Is the CCSD density matrix that of any state? Aluminium trichloride (AlCl₃) with Al–Cl at 3.5 Å, (12e, 10o)

The model geometry is planar D3h, with these bond lengths in Å: each Al–Cl 2.08. From there Al–Cl1, Al–Cl2 and Al–Cl3 are set to 3.5 Å, the pieces moving rigidly. H is the Coulomb Hamiltonian of 12 electrons in the 10 natural orbitals of a ¹A₁ CASSCF/cc-pVDZ solution, with 26 inner orbitals (13 a₁, 1 a₂, 3 b₁, 9 b₂) kept full. This finite model is defined by its integrals in double precision, and its lower bounds say nothing about the continuum.

Orbitals (C2v labels; main atomic weights):
1 (b₁): nonbonding π; Cl 3p 99%
2 (a₂): nonbonding π; Cl2/Cl3 3p 100%
3 (b₁): nonbonding π; Cl1 3p 67%, Cl2/Cl3 3p 33%
4 (a₁): Al 3s
5 (a₁): σ(Al–Cl1); Cl1 3p 58%, Cl2/Cl3 3p 29%
6 (b₂): σ(Al–Cl2, Al–Cl3); Cl2/Cl3 3p 88%, Al 3p 12%
7 (a₁): σ*(Al–Cl); Cl 3p 90%, Al 3s 10%
8 (a₁): σ*(Al–Cl1); Al 3p 82%, Cl1 3p 8%
9 (b₂): on Al; Al 3p 82%, Cl2/Cl3 3p 12%
10 (b₁): Al 3pπ

The determinant Φ with occupations |2222220000⟩ lies at −1620.1837 hartree. E is H's lowest singlet eigenvalue, in millihartree (mEh) from there, and −E will be called the correlation energy. Which positivity conditions do the CCSD moments break, and does that take the CCSD energy below E?

Energy bounds are rounded outwards (lower ones down, upper ones up), and the Hartree–Fock, MP2, CCSD and CCSD(T) energies towards E. The bounds' gaps, and the percentages that follow, come from the printed numbers.

⟨H⟩ is linear in the one- and two-electron density matrices (the moments), so its minimum under conditions that every state obeys is a lower bound, here certified in interval arithmetic. The minimizing moments are called the optimum. With annihilators a, occupations n = a†a and their total N, ⟨B†B⟩ ≥ 0 for any linear combination B of monomials aa (D), a†a† (Q) or a†a (G). For aaa (T1) or a†aa (T2), the three-electron terms cancel in ⟨B†B + BB†⟩ ≥ 0. The moments are spin-invariant, and obey the sum rules ⟨X(N − 12)⟩ = ⟨XS_z⟩ = 0 for X = 1 or a†a.

Full CI (3,564 ¹A₁ functions) gives a state Ψ with the leading weights |2222220000⟩ 0.574, |2222202000⟩ 0.116, |2222022000⟩ 0.116, |2222111010⟩ 0.047, |2222021100⟩ 0.023, |2222201100⟩ 0.023. Another singlet lies only about 13 mEh higher, so an optimum may resemble a mixture of states more than Ψ. Ψ proves E ≤ −181.238 and is numerically exact, so a lower bound's gap to that is its own slack. MP2, CCSD (iterated from the CISD amplitudes) and CCSD(T) are floating-point values for the same H, on the restricted Hartree–Fock solution that Φ relaxes to. Its HOMO–LUMO gap is 0.16 hartree. In mEh from Φ, it lies at −10.049, MP2 at −116.266, CCSD at −171.259 and CCSD(T) at −180.579.

The CCSD moments are symmetrized matrix elements between its left (Λ) and right states. They obey the sum rules and give its energy, but since the two states differ, squares need not be positive. Like the optima, they are uncertified. In this selection, n with no arrow counts both spins, and S is an orbital's spin.
rounded mean of | Ψ | CCSD | DQG+T1+T2 | DQG
n₁ | 1.997 | 1.999 | 1.988 | 1.961
n₂, n₃ | 1.995 | 2.000 | 1.973 | 1.934
n₄ | 1.909 | 1.903 | 1.900 | 1.871
n₅, n₆ | 1.592 | 1.647 | 1.599 | 1.610
n₇ | 0.658 | 0.597 | 0.685 | 0.760
n₈, n₉ | 0.108 | 0.091 | 0.113 | 0.124
n₁₀ | 0.047 | 0.026 | 0.055 | 0.072
a†₇↑a†₇↓a₆↓a₆↑ | −0.269 | −0.276 | −0.257 | −0.240
a†₁₀↑a†₁₀↓a₄↓a₄↑ | −0.120 | −0.108 | −0.120 | −0.149
a†₆↑a†₆↓a₅↓a₅↑ | 0.095 | 0.099 | 0.089 | 0.099
S₇·S₈ | −0.039 | −0.038 | −0.040 | −0.047
S₅·S₆ | −0.039 | −0.032 | −0.037 | −0.033

An eigenvalue is the least value of a condition's mean square over B with coefficients of norm 1. For the CCSD moments:
condition | eigenvalue | its operator B
D | −0.0015 | 0.70 a₈↓a₈↑ + 0.70 a₉↓a₉↑ + 0.12 a₄↓a₄↑ + …
Q | −0.00091 | 0.59 a†₄↑a†₄↓ + 0.48 a†₅↑a†₅↓ + 0.48 a†₆↑a†₆↓ + 0.40 a†₇↑a†₇↓ + …
G | −0.0015 | 0.43 a†₄↑a₇↑ − 0.43 a†₄↓a₇↓ − 0.39 a†₅↑a₈↑ + 0.39 a†₅↓a₈↓ + 0.39 a†₆↑a₉↑ + …
T1 | −0.0014 | 0.68 a₉↓a₉↑a₁↑ + 0.68 a₈↓a₈↑a₁↑ − 0.13 a₁₀↑a₄↓a₄↑ + 0.11 a₄↓a₄↑a₁↑ + …
T2 | −0.010 | 0.41 n₇↓a₇↑ + 0.30 a†₇↓a₅↓a₅↑ + 0.30 a†₇↓a₆↓a₆↑ − 0.23 n₅↑a₇↑ − 0.23 n₆↑a₇↑ + …

CCSD violates D, for example on orbitals 5 [σ(Al–Cl1)], 6 [σ(Al–Cl2, Al–Cl3)], 8 [σ*(Al–Cl1)] and 9 [on Al]. Take B₁ = a₆↑a₅↑ and B₂ = a₉↑a₈↑.
rounded mean of | Ψ | CCSD
B₁†B₁ = n₅↑n₆↑ | 0.60976 | 0.64747
B₂†B₂ = n₈↑n₉↑ | 0.00299 | 0.00047
B₁†B₂ = a†₅↑a†₆↑a₉↑a₈↑ | 0.02340 | 0.01801
In the last column the cross term's size exceeds the Cauchy–Schwarz limit √(0.64747×0.00047) = 0.01744. For B = B₁ − 31B₂, ⟨B†B⟩ = 0.64747 + 961×0.00047 − 62×0.01801 = −0.01748, against 2.03235 in Ψ.

CCSD violates Q, for example on orbitals 4 [Al 3s], 6 [σ(Al–Cl2, Al–Cl3)], 7 [σ*(Al–Cl)] and 9 [on Al]. Take B₁ = a†₇↑a†₉↑, B₂ = a†₆↑a†₇↑ and B₃ = a†₄↑a†₆↑.
rounded mean of | Ψ | CCSD
B₁†B₁ = (1−n₇↑)(1−n₉↑) = 1 − n₇↑ − n₉↑ + n₇↑n₉↑ | 0.63023 | 0.65848
B₂†B₂ = (1−n₆↑)(1−n₇↑) = 1 − n₆↑ − n₇↑ + n₆↑n₇↑ | 0.03505 | 0.03302
B₃†B₃ = (1−n₄↑)(1−n₆↑) = 1 − n₄↑ − n₆↑ + n₄↑n₆↑ | 0.00903 | 0.00241
B₁†B₂ = (1 − n₇↑)a†₆↑a₉↑ | −0.00917 | −0.00852
B₁†B₃ = a₉↑a₇↑a†₄↑a†₆↑ = a†₄↑a†₆↑a₉↑a₇↑ | −0.03328 | −0.03999
B₂†B₃ = (1 − n₆↑)a†₄↑a₇↑ | −0.00312 | −0.00235
For B = B₁ + B₂ + 14B₃, the last column gives ⟨B†B⟩ = 0.65848 + 0.03302 + 196×0.00241 − 2×0.00852 − 28×0.03999 − 28×0.00235 = −0.03870, against 1.39762 in Ψ.

CCSD violates G, for example on orbitals 4 [Al 3s], 5 [σ(Al–Cl1)], 6 [σ(Al–Cl2, Al–Cl3)], 7 [σ*(Al–Cl)], 8 [σ*(Al–Cl1)] and 9 [on Al]. Take B₁ = a†₈↑a₅↓, B₂ = a†₉↑a₆↓ and B₃ = a†₄↑a₇↓.
rounded mean of | Ψ | CCSD
B₁†B₁ = n₅↓(1−n₈↑) = n₅↓ − n₅↓n₈↑ | 0.76528 | 0.79260
B₂†B₂ = n₆↓(1−n₉↑) = n₆↓ − n₆↓n₉↑ | 0.76527 | 0.79259
B₃†B₃ = (1−n₄↑)n₇↓ = n₇↓ − n₄↑n₇↓ | 0.01244 | 0.00127
B₁†B₂ = a†₅↓a₈↑a†₉↑a₆↓ = −a†₅↓a†₉↑a₈↑a₆↓ | 0.01320 | 0.01133
B₁†B₃ = a†₅↓a₈↑a†₄↑a₇↓ = a†₄↑a†₅↓a₈↑a₇↓ | −0.01402 | −0.02428
B₂†B₃ = a†₆↓a₉↑a†₄↑a₇↓ = a†₄↑a†₆↓a₉↑a₇↓ | 0.01402 | 0.02428
For B = B₁ − B₂ + 26B₃, the last column gives ⟨B†B⟩ = 0.79260 + 0.79259 + 676×0.00127 − 2×0.01133 − 52×0.02428 − 52×0.02428 = −0.10407, against 8.45551 in Ψ.

CCSD violates T1, for example on orbitals 2 [nonbonding π], 4 [Al 3s], 5 [σ(Al–Cl1)], 8 [σ*(Al–Cl1)] and 9 [on Al]. Take B₁ = a₅↑a₄↓a₂↑, B₂ = a₅↓a₄↑a₂↑, B₃ = a₈↓a₈↑a₂↑ and B₄ = a₉↓a₉↑a₂↑ (braces are anticommutators).
rounded mean of | Ψ | CCSD
{B₁†, B₁} = n₂↑n₄↓n₅↑ + (1−n₂↑)(1−n₄↓)(1−n₅↑) = 1 − n₂↑ − n₄↓ − n₅↑ + n₂↑n₄↓ + n₂↑n₅↑ + n₄↓n₅↑ | 0.76108 | 0.78313
{B₂†, B₂} = n₂↑n₄↑n₅↓ + (1−n₂↑)(1−n₄↑)(1−n₅↓) | 0.76105 | 0.78311
{B₃†, B₃} = n₂↑n₈↑n₈↓ + (1−n₂↑)(1−n₈↑)(1−n₈↓) | 0.01792 | 0.01199
{B₄†, B₄} = n₂↑n₉↑n₉↓ + (1−n₂↑)(1−n₉↑)(1−n₉↓) | 0.01792 | 0.01193
{B₁†, B₂} = [n₂↑ + (1−n₂↑)]a†₄↓a†₅↑a₅↓a₄↑ = a†₄↓a†₅↑a₅↓a₄↑ | −0.00321 | −0.00609
{B₁†, B₃} = [n₂↑ + (1−n₂↑)]a†₄↓a†₅↑a₈↓a₈↑ = a†₄↓a†₅↑a₈↓a₈↑ | 0.02515 | 0.03188
{B₁†, B₄} = [n₂↑ + (1−n₂↑)]a†₄↓a†₅↑a₉↓a₉↑ = a†₄↓a†₅↑a₉↓a₉↑ | −0.02515 | −0.03188
{B₂†, B₃} = [n₂↑ + (1−n₂↑)]a†₄↑a†₅↓a₈↓a₈↑ = a†₄↑a†₅↓a₈↓a₈↑ | −0.02515 | −0.03188
{B₂†, B₄} = [n₂↑ + (1−n₂↑)]a†₄↑a†₅↓a₉↓a₉↑ = a†₄↑a†₅↓a₉↓a₉↑ | 0.02515 | 0.03188
{B₃†, B₄} = [n₂↑ + (1−n₂↑)]a†₈↑a†₈↓a₉↓a₉↑ = a†₈↑a†₈↓a₉↓a₉↑ | 0.00701 | 0.00713
For B = B₁ − B₂ − 11B₃ + 11B₄, the last column gives ⟨B†B + BB†⟩ = 0.78313 + 0.78311 + 121×0.01199 + 121×0.01193 + 2×0.00609 − 22×0.03188 − 22×0.03188 − 22×0.03188 − 22×0.03188 − 242×0.00713 = −0.05816, against 1.95557 in Ψ.

CCSD violates T2, for example on orbitals 2 [nonbonding π], 4 [Al 3s], 5 [σ(Al–Cl1)], 6 [σ(Al–Cl2, Al–Cl3)], 7 [σ*(Al–Cl)], 8 [σ*(Al–Cl1)] and 9 [on Al]. Take B₁ = a†₉↓a₆↑a₂↑, B₂ = a†₈↓a₅↑a₂↑, B₃ = a†₇↓a₇↑a₂↑ and B₄ = a†₄↓a₇↑a₂↑.
rounded mean of | Ψ | CCSD
{B₁†, B₁} = n₂↑n₆↑(1−n₉↓) + (1−n₂↑)(1−n₆↑)n₉↓ = n₉↓ + n₂↑n₆↑ − n₂↑n₉↓ − n₆↑n₉↓ | 0.7642 | 0.7924
{B₂†, B₂} = n₂↑n₅↑(1−n₈↓) + (1−n₂↑)(1−n₅↑)n₈↓ | 0.7637 | 0.7924
{B₃†, B₃} = n₂↑n₇↑(1−n₇↓) + (1−n₂↑)(1−n₇↑)n₇↓ | 0.0637 | 0.0613
{B₄†, B₄} = n₂↑(1−n₄↓)n₇↑ + (1−n₂↑)n₄↓(1−n₇↑) | 0.0129 | 0.0014
{B₁†, B₂} = −[n₂↑ + (1−n₂↑)]a†₆↑a†₈↓a₉↓a₅↑ = −a†₆↑a†₈↓a₉↓a₅↑ | 0.0132 | 0.0113
{B₁†, B₃} = −[n₂↑ + (1−n₂↑)]a†₆↑a†₇↓a₉↓a₇↑ = −a†₆↑a†₇↓a₉↓a₇↑ | −0.0058 | −0.0008
{B₁†, B₄} = [n₂↑ + (1−n₂↑)]a†₄↓a†₆↑a₉↓a₇↑ = a†₄↓a†₆↑a₉↓a₇↑ | 0.0140 | 0.0243
{B₂†, B₃} = −[n₂↑ + (1−n₂↑)]a†₅↑a†₇↓a₈↓a₇↑ = −a†₅↑a†₇↓a₈↓a₇↑ | 0.0058 | 0.0008
{B₂†, B₄} = [n₂↑ + (1−n₂↑)]a†₄↓a†₅↑a₈↓a₇↑ = a†₄↓a†₅↑a₈↓a₇↑ | −0.0140 | −0.0243
{B₃†, B₄} = −[n₂↑n₇↑ − (1−n₂↑)(1−n₇↑)]a†₄↓a₇↓ = (1 − n₂↑ − n₇↑)a†₄↓a₇↓ | 0.0081 | 0.0056
For B = B₁ − B₂ + 2B₃ − 23B₄, the last column gives ⟨B†B + BB†⟩ = 0.7924 + 0.7924 + 4×0.0613 + 529×0.0014 − 2×0.0113 − 4×0.0008 − 46×0.0243 − 4×0.0008 − 46×0.0243 − 92×0.0056 = −0.2092, against 6.5008 in Ψ.

The lower bounds L are:
conditions | L | gap over −E | seconds
DQ | −721.007 | 298% | 0.2
DQG | −204.252 | 13% | 0.3
DQG+T1 | −195.577 | 7.9% | 1
DQG+T1+T2 | −182.988 | 0.97% | 9.1
Each comes with an identity ⟨H⟩ − L = a sum of squares, which holds for any moments that obey the sum rules. Split by condition, the certificates found give, in mEh:
certificate | moments | D | Q | G | T1 | T2 | rounding | ⟨H⟩ − L
DQ | Ψ | 59.638 | 480.130 | – | – | – | 0.001 | 539.769
DQ | CCSD | 50.605 | 499.142 | – | – | – | 0.001 | 549.748
DQG | Ψ | 3.830 | 2.539 | 16.645 | – | – | 0.000 | 23.014
DQG | CCSD | 3.412 | 5.894 | 23.687 | – | – | 0.000 | 32.993
DQG+T1 | Ψ | 1.041 | 1.239 | 5.427 | 6.631 | – | 0.001 | 14.339
DQG+T1 | CCSD | 1.329 | 4.056 | 11.840 | 7.093 | – | 0.000 | 24.318
DQG+T1+T2 | Ψ | 0.131 | 0.176 | 0.111 | 0.111 | 1.220 | 0.001 | 1.750
DQG+T1+T2 | CCSD | 0.291 | 2.576 | 0.507 | 0.318 | 8.036 | 0.001 | 11.729

CCSD is at least 9.979 mEh above E (about 5.5% of −E), although no state has its moments. CCSD(T) is at least 0.659 mEh above E (about 0.36% of −E). MP2 is at least 64.972 mEh above E (about 36% of −E).